Keeping one direction of a positive remainder for a sech-type well in four-dimensional hyperbolic space

(a) A particle in four-dimensional hyperbolic space of curvature −1 has H = −∇² + V with V = −4 sech²r − 10 sech⁴r (ħ²/2m = 1), where r is the distance from a fixed point. E₀ is its lowest energy. Compare V with a solvable potential, then improve that bound by the Cauchy–Schwarz inequality.
(b) As in (a), with V = −8 sech²r − 10 sech⁴r.
(c) As in (a), with V = −36 sech²r − 10 sech⁴r.

Bounds are rounded outwards (lower ones down, upper ones up). Percentages come from the rounded numbers as printed.

(a) The ground state has no node, so work among radial states. Here ∇²ψ = ψ″ + 3ψ′ coth r, with weight sinh³r. Put y = sech²r ∈ (0, 1], so that y′ = −2y tanh r, tanh²r = 1 − y and V = −4y − 10y².

With the Pöschl–Teller potential V₀ = −63y/4, H₀ has levels eₙ = 9/4 − (2 − 2n)² for n < 1, and a continuum from 9/4. It has φ = (sech r)^(7/2) at energy e₀ = −7/4 and a gap Δ = 4 above it. The remainder P = V − V₀ is nonnegative,
  V − V₀ = 47y/4 − 10y² = y(47/4 − 10y) ≥ 0
and dropping it gives E₀ ≥ −7/4.

Keep instead P ≥ |Pφ⟩⟨Pφ|/⟨P⟩ and H₀ ≥ e₀ + Δ(1 − |φ⟩⟨φ|). Their sum exceeds e₀ by at least the lower eigenvalue δ of a 2 × 2 matrix on the span of φ and Pφ, with trace Δ + ⟨P²⟩/⟨P⟩ and determinant Δ⟨P⟩. Averaging over the normalized φ², ⟨yⁿ⁺¹⟩/⟨yⁿ⟩ = (n + 2)/(n + 4), so ⟨y⟩ = 1/2, ⟨y²⟩ = 3/10, ⟨y³⟩ = 1/5 and ⟨y⁴⟩ = 1/7. Then
  ⟨P⟩ = ⟨47y/4 − 10y²⟩ = 47/8 − 3 = 23/8
  ⟨P²⟩ = ⟨2209y²/16 − 235y³ + 100y⁴⟩ = 6627/160 − 47 + 100/7 = 9749/1120
  trace = 4 + (9749/1120)/(23/8) = 22629/3220 and determinant = 23/2
so E₀ ≥ −7/4 + δ = −7/4 + 22629/6440 − √((22629/6440)² − 23/2) > 0.8435. From above, φ itself gives E₀ ≤ −7/4 + 23/8 = 9/8 = 1.125.

Take ψ = (1 + y)φ with φ = (sech r)^(5/2), so that ψ′/φ = (−5/2 − 9y/2) tanh r. Averaging over the normalized φ², ⟨yⁿ⁺¹⟩/⟨yⁿ⟩ = (n + 1)/(n + 3), so ⟨y⟩ = 1/3, ⟨y²⟩ = 1/6, ⟨y³⟩ = 1/10 and ⟨y⁴⟩ = 1/15. Then
  norm = ⟨1 + 2y + y²⟩ = 1 + 2/3 + 1/6 = 11/6
  kinetic = ⟨25/4 + 65y/4 − 9y²/4 − 81y³/4⟩ = 25/4 + 65/12 − 3/8 − 81/40 = 139/15
  potential = ⟨−4y − 18y² − 24y³ − 10y⁴⟩ = −4/3 − 3 − 12/5 − 2/3 = −37/5
and E₀ ≤ (139/15 − 37/5)/(11/6) = 56/55 < 1.0182.

So 0.8435 ≤ E₀ ≤ 1.0182, a gap of 14% of the binding energy (1.23 below the continuum at 9/4). Numerically (uncertified) E₀ ≈ 1.01586. On the same scale the lower bounds −1.7500 and 0.8435 miss it by 225% and 14%, and the upper bounds 1.1250 and 1.0182 by 8.9% and 0.19%. The projection recovers 94% of what dropping P lost.

(b) Put y = sech²r ∈ (0, 1], so that y′ = −2y tanh r, tanh²r = 1 − y and V = −8y − 10y².

With the Pöschl–Teller potential V₀ = −20y, H₀ has levels eₙ = 9/4 − (5/2 − 2n)² for n < 5/4, and a continuum from 9/4. It has φ = sech⁴r at energy e₀ = −4 and a gap Δ = 6 above it. The remainder P = V − V₀ is nonnegative,
  V − V₀ = 12y − 10y² = y(12 − 10y) ≥ 0
and dropping it gives E₀ ≥ −4.

Averaging over the normalized φ², ⟨yⁿ⁺¹⟩/⟨yⁿ⟩ = (2n + 5)/(2n + 9), so ⟨y⟩ = 5/9, ⟨y²⟩ = 35/99, ⟨y³⟩ = 35/143 and ⟨y⁴⟩ = 7/39. Then
  ⟨P⟩ = ⟨12y − 10y²⟩ = 20/3 − 350/99 = 310/99
  ⟨P²⟩ = ⟨144y² − 240y³ + 100y⁴⟩ = 560/11 − 8400/143 + 700/39 = 4340/429
  trace = 6 + (4340/429)/(310/99) = 120/13 and determinant = 620/33
so E₀ ≥ −4 + δ = −4 + 60/13 − √((60/13)² − 620/33) > −0.971. From above, φ itself gives E₀ ≤ −4 + 310/99 = −86/99 < −0.868.

Take ψ = (1 + y/2)φ with φ = (sech r)^(7/2), so that ψ′/φ = (−7/2 − 11y/4) tanh r. Averaging over the normalized φ², ⟨yⁿ⁺¹⟩/⟨yⁿ⟩ = (n + 2)/(n + 4), so ⟨y⟩ = 1/2, ⟨y²⟩ = 3/10, ⟨y³⟩ = 1/5 and ⟨y⁴⟩ = 1/7. Then
  norm = ⟨1 + y + y²/4⟩ = 1 + 1/2 + 3/40 = 63/40
  kinetic = ⟨49/4 + 7y − 187y²/16 − 121y³/16⟩ = 49/4 + 7/2 − 561/160 − 121/80 = 1717/160
  potential = ⟨−8y − 18y² − 12y³ − 5y⁴/2⟩ = −4 − 27/5 − 12/5 − 5/14 = −851/70
and E₀ ≤ (1717/160 − 851/70)/(63/40) = −1597/1764 < −0.905.

So −0.971 ≤ E₀ ≤ −0.905, a gap of 2.1% of the binding energy (3.16 below the continuum at 9/4). Numerically (uncertified) E₀ ≈ −0.9138. On the same scale the lower bounds −4.000 and −0.971 miss it by 98% and 1.8%, and the upper bounds −0.868 and −0.905 by 1.4% and 0.28%. The projection recovers 98% of what dropping P lost.

(c) Put y = sech²r ∈ (0, 1], so that y′ = −2y tanh r, tanh²r = 1 − y and V = −36y − 10y².

With the Pöschl–Teller potential V₀ = −195y/4, H₀ has levels eₙ = 9/4 − (5 − 2n)² for n < 5/2, and a continuum from 9/4. It has φ = (sech r)^(13/2) at energy e₀ = −91/4 and a gap Δ = 16 above it. The remainder P = V − V₀ is nonnegative,
  V − V₀ = 51y/4 − 10y² = y(51/4 − 10y) ≥ 0
and dropping it gives E₀ ≥ −91/4.

Averaging over the normalized φ², ⟨yⁿ⁺¹⟩/⟨yⁿ⟩ = (n + 5)/(n + 7), so ⟨y⟩ = 5/7, ⟨y²⟩ = 15/28, ⟨y³⟩ = 5/12 and ⟨y⁴⟩ = 1/3. Then
  ⟨P⟩ = ⟨51y/4 − 10y²⟩ = 255/28 − 75/14 = 15/4
  ⟨P²⟩ = ⟨2601y²/16 − 255y³ + 100y⁴⟩ = 39015/448 − 425/4 + 100/3 = 19045/1344
  trace = 16 + (19045/1344)/(15/4) = 19937/1008 and determinant = 60
so E₀ ≥ −91/4 + δ = −91/4 + 19937/2016 − √((19937/2016)² − 60) > −19.0088. From above, φ itself gives E₀ ≤ −91/4 + 15/4 = −19.

So −19.0088 ≤ E₀ ≤ −19.0000, a gap of 0.041% of the binding energy (21.3 below the continuum at 9/4). Numerically (uncertified) E₀ ≈ −19.00305. On the same scale the lower bounds −22.7500 and −19.0088 miss it by 18% and 0.027%, and the upper by 0.014%. The projection recovers 99.8% of what dropping P lost.